Ranking 4 shapes of H₆⁵⁺

Shape I: Sites 1–6 are fixed in the xy plane at (0,0), (1,1), (2,2), (3,1), (4,0) and (6,0), with x in units of 0.9 and y in units of 0.9√3.
Shape II: Sites 1–6 are fixed in the xy plane at (0,0), (2,0), (3,1), (5,1), (6,2) and (7,1), with x in units of 0.9 and y in units of 0.9√3.
Shape III: Sites 1–6 are fixed in the xy plane at (0,2), (1,1), (2,0), (2,2), (4,2) and (6,2), with x in units of 0.9 and y in units of 0.9√3.
Shape IV: Sites 1–6 are fixed in the xy plane at (0,2), (1,1), (3,1), (4,0), (6,0) and (7,1), with x in units of 0.9 and y in units of 0.9√3.
Each site holds a proton. An electron in ℝ³ has H = −½Δ − Σ Zᵢ/rᵢ in atomic units, Zᵢ being the 6 charges and rᵢ its distances to them. How do I, II, III and IV rank by the ground energy E, and by E + U with the nuclear repulsion U?

Bounds are rounded outwards (lower ones down, upper ones up). Differences and the percentage come from the printed bounds.

First, each one's point group, its repulsion, and the upper bound from an atomic orbital exp(−Zᵢrᵢ) on the best site:
I (Cs): U = 6/1.8 + 3/√9.72 + 3/3.6 + 2/√22.68 + 1/5.4 is in [5.7340, 5.7341]. Site 4 feels the potential 3/1.8 + 2/3.12 ≈ 2.31, and gives E ≤ −2.67.
II (Cs): U = 6/1.8 + 3/√9.72 + 1/3.6 + 3/√22.68 + 1/√38.88 + 1/√42.12 is in [5.5177, 5.5178]. Site 4 feels the potential 3/1.8 + 1/3.12 + 1/4.76 ≈ 2.20, and gives E ≤ −2.56.
III (Cs): U = 6/1.8 + 2/√9.72 + 4/3.6 + 2/√22.68 + 1/5.4 is in [5.6910, 5.6911]. Site 4 feels the potential 3/1.8 + 1/3.12 + 1/3.6 ≈ 2.26, and gives E ≤ −2.63.
IV (Cs): U = 5/1.8 + 4/√9.72 + 1/3.6 + 2/√22.68 + 1/5.4 + 1/√38.88 + 1/√42.12 is in [5.2581, 5.2582]. Site 3 feels the potential 2/1.8 + 2/3.12 + 1/3.6 ≈ 2.03, and gives E ≤ −2.43.

By Lieb's monotonicity theorem, E can't fall if none of the 15 distances shrinks.
E(II) ≤ E(IV): going from one to the other stretches R₂₆ from 4.76 to 5.4 and R₄₆ from 1.8 to 3.12.

Write E = −k²/2. Relative to −½Δ + k²/2, each k/rᵢ has the eigenvalue 1/n on the nth shell of Sturmians (hydrogen orbitals with exponent k) about its site. Raising these to 1/(N+1) past shell N can only strengthen the attraction, and dropping them only weaken it, so finite matrices enclose E (Birman–Schwinger). The table has these enclosures, and how many of the 6 pairs they order.
N | I | II | III | IV | by E | by E+U | time
2 | [−3.82, −1.80] | [−3.81, −1.73] | [−3.82, −1.79] | [−3.75, −1.59] | 0 | 0 | 0.2 s
4 | [−3.01, −2.57] | [−2.93, −2.37] | [−3.00, −2.55] | [−2.80, −2.25] | 0 | 0 | 0.2 s
6 | [−2.919, −2.826] | [−2.79, −2.62] | [−2.91, −2.79] | [−2.67, −2.53] | 3 | 2 | 0.4 s
8 | [−2.905, −2.877] | [−2.759, −2.706] | [−2.886, −2.854] | [−2.648, −2.607] | 5 | 4 | 1.6 s
10 | [−2.901, −2.887] | [−2.752, −2.730] | [−2.881, −2.866] | [−2.641, −2.623] | 6 | 6 | 6.3 s

With the best bounds above, the differences in E are III − I in [0.006, 0.035], II − III in [0.114, 0.151] and IV − II in [0.089, 0.129]. So I < III < II < IV. The widest enclosure is 8.9% of the least difference between I and IV, 0.246. The differences in E + U are II − IV in [0.130, 0.171], III − II in [0.022, 0.060] and I − III in [0.007, 0.038]. So IV < II < III < I.